Slicing a valley into transverse oscillators

(a) A particle in two dimensions has H = −∇² + V with V = x⁴/2 − 2x³ + 36(y − x/4)² (ħ²/2m = 1). E₀ is its lowest energy. Bound E₀ from below by solving for y at fixed x, and from above by a trial state.
(b) As in (a), with V = x⁴ − 2x³ + 36(y − x/4)².
(c) As in (a), with V = 2x⁴ − 2x³ + 36(y − x/4)².

Bounds are rounded outwards (lower ones down, upper ones up). Gaps and percentages come from the rounded numbers as printed.

(a) At fixed x the y oscillator has energy at least 6. So E₀ is at least the lowest level of a particle on the line, for which now V = x⁴/2 − 2x³ + 6. For real W(x), integrating ‖ψ′ + Wψ‖² by parts gives H = A†A + U, with A = d/dx + W and U = V + W′ − W². As A†A ≥ 0, E₀ ≥ inf U, and a number lies under U if the difference can be written with no negative term.

With W = ax², U = (1/2 − a²)x⁴ − 2x³ + 2ax + 6, and inf U is largest near a = 0.0369. For W = x²/10,
  W′ = x/5 and W² = x⁴/100
  U = 49x⁴/100 − 2x³ + x/5 + 6
  U + 8 = 49x⁴/100 − 2x³ + x/5 + 14 = (x − 3)²[(49/100)(x + 47/49)² + 7929/71050] + (484/725)(x − 161/44)² ≥ 0
so E₀ ≥ −8.

With W = bx² + a, U = (1/2 − b²)x⁴ − 2x³ − 2abx² + 2bx + 6 − a², and inf U is largest near a = −3.34 and b = 0.396. For W = 2x²/5 − 33/10,
  W′ = 4x/5 and W² = 4x⁴/25 − 66x²/25 + 1089/100
  U = 17x⁴/50 − 2x³ + 66x²/25 + 4x/5 − 489/100
  U + 21/4 = 17x⁴/50 − 2x³ + 66x²/25 + 4x/5 + 9/25 = (17/50)(x² − 50x/17 − 1/2)² + (2/55)(x − 11/4)² + 23x²/9350 ≥ 0
so E₀ ≥ −21/4 = −5.25.

With W = kx² + bx + a, U = (1/2 − k²)x⁴ − (2bk + 2)x³ − (2ak + b²)x² + (2k − 2ab)x − a² + b + 6, and inf U is largest near a = −2.55, b = −1.09 and k = 0.674. For W = 27x²/40 − 11x/10 − 51/20,
  W′ = 27x/20 − 11/10 and W² = 729x⁴/1600 − 297x³/200 − 893x²/400 + 561x/100 + 2601/400
  U = 71x⁴/1600 − 103x³/200 + 893x²/400 − 213x/50 − 641/400
  U + 231/50 = (71/1600)(x² − 412x/71 + 8)² + (49/1775)(x − 71/28)² + 19x²/28400 ≥ 0
so E₀ ≥ −231/50 = −4.62.

Upper bound, in the plane. Under ψ², let x and y − κx/4 be independent Gaussians with variances α and β, and means x₀ and 0. The Gaussian has ⟨H⟩ = 1/(4α) + 1/(4β) + κ²/(64β) + x₀⁴/2 − 2x₀³ + 3x₀²α − 6x₀α + 3α²/2 + 36β + (1 − κ)²(9x₀²/4 + 9α/4), and α = 1/6, β = 1/12, κ = 1 and x₀ = 35/12 give E₀ ≤ 3/2 + 3 + 3/16 − 500207/41472 + 3 < −4.373.

So −4.620 ≤ E₀ ≤ −4.373, a gap of 2.7% of the zero-point energy (9.03). Numerically (uncertified) E₀ ≈ −4.4729. On the same scale the lower bounds −8.000, −5.250 and −4.620 miss it by 39%, 8.6% and 1.6%, and the upper by 1.1%. The problem on the line has its level near −4.6003, so slicing causes 87% of the best lower bound's miss.

(b) At fixed x the y oscillator has energy at least 6. So E₀ is at least the lowest level of a particle on the line, for which now V = x⁴ − 2x³ + 6.

With W = ax², U = (1 − a²)x⁴ − 2x³ + 2ax + 6, and inf U is largest near a = 0.266. For W = x²/4,
  W′ = x/2 and W² = x⁴/16
  U = 15x⁴/16 − 2x³ + x/2 + 6
  U − 37/8 = 15x⁴/16 − 2x³ + x/2 + 11/8 = (15/16)(x² − 16x/15 − 7/10)² + (59/240)(x − 108/59)² + 347/3776 ≥ 0
so E₀ ≥ 37/8 > 4.62.

With W = bx² + a, U = (1 − b²)x⁴ − 2x³ − 2abx² + 2bx + 6 − a², and inf U is largest near a = −0.590 and b = 0.462. For W = 2x²/5 − 3/5,
  W′ = 4x/5 and W² = 4x⁴/25 − 12x²/25 + 9/25
  U = 21x⁴/25 − 2x³ + 12x²/25 + 4x/5 + 141/25
  U − 429/80 = 21x⁴/25 − 2x³ + 12x²/25 + 4x/5 + 111/400 = (x − 3/2)²[(21/25)(x + 13/42)² + 3/70] + 2x²/75 ≥ 0
so E₀ ≥ 429/80 > 5.36.

Upper bound, in the plane. The Gaussian has ⟨H⟩ = 1/(4α) + 1/(4β) + κ²/(64β) + x₀⁴ − 2x₀³ + 6x₀²α − 6x₀α + 3α² + 36β + (1 − κ)²(9x₀²/4 + 9α/4), and α = 1/3, β = 1/12, κ = 1 and x₀ = 1 give E₀ ≤ 3/4 + 3 + 3/16 − 2/3 + 3 = 301/48 < 6.28.

So 5.36 ≤ E₀ ≤ 6.28, a gap of 12% of the zero-point energy (7.81). Numerically (uncertified) E₀ ≈ 6.127. On the same scale the lower bounds 4.62 and 5.36 miss it by 19% and 9.8%, and the upper by 2.0%. The problem on the line has its level near 5.974, so slicing causes 20% of the best lower bound's miss.

(c) At fixed x the y oscillator has energy at least 6. So E₀ is at least the lowest level of a particle on the line, for which now V = 2x⁴ − 2x³ + 6.

With W = ax, U = 2x⁴ − 2x³ − a²x² + a + 6, and inf U is largest near a = 0.656. For W = x,
  W′ = 1 and W² = x²
  U = 2x⁴ − 2x³ − x² + 7
  U − 6 = 2x⁴ − 2x³ − x² + 1 = (x − 1)²[(x + 1)² + x²] ≥ 0
so E₀ ≥ 6.

With W = bx + a, U = 2x⁴ − 2x³ − b²x² − 2abx − a² + b + 6, and inf U is largest near a = −0.385 and b = 1.08. For W = x − 1/3,
  W′ = 1 and W² = x² − 2x/3 + 1/9
  U = 2x⁴ − 2x³ − x² + 2x/3 + 62/9
  U − 13/2 = 2x⁴ − 2x³ − x² + 2x/3 + 7/18 = 2(x² − x/2 − 2/5)² + (1/10)(x − 2/3)² + 11/450 ≥ 0
so E₀ ≥ 13/2 = 6.5.

Upper bound, in the plane. The Gaussian has ⟨H⟩ = 1/(4α) + 1/(4β) + κ²/(64β) + 2x₀⁴ − 2x₀³ + 12x₀²α − 6x₀α + 6α² + 36β + (1 − κ)²(9x₀²/4 + 9α/4), and α = 7/24, β = 1/12, κ = 5/6 and x₀ = 7/24 give E₀ ≤ 6/7 + 3 + 25/192 + 43561/165888 + 3 + 217/9216 < 7.274.

So 6.500 ≤ E₀ ≤ 7.274, a gap of 10% of the zero-point energy (7.44). Numerically (uncertified) E₀ ≈ 7.2267. On the same scale the lower bounds 6.000 and 6.500 miss it by 16% and 9.8%, and the upper by 0.64%. The problem on the line has its level near 7.0803, so slicing causes 20% of the best lower bound's miss.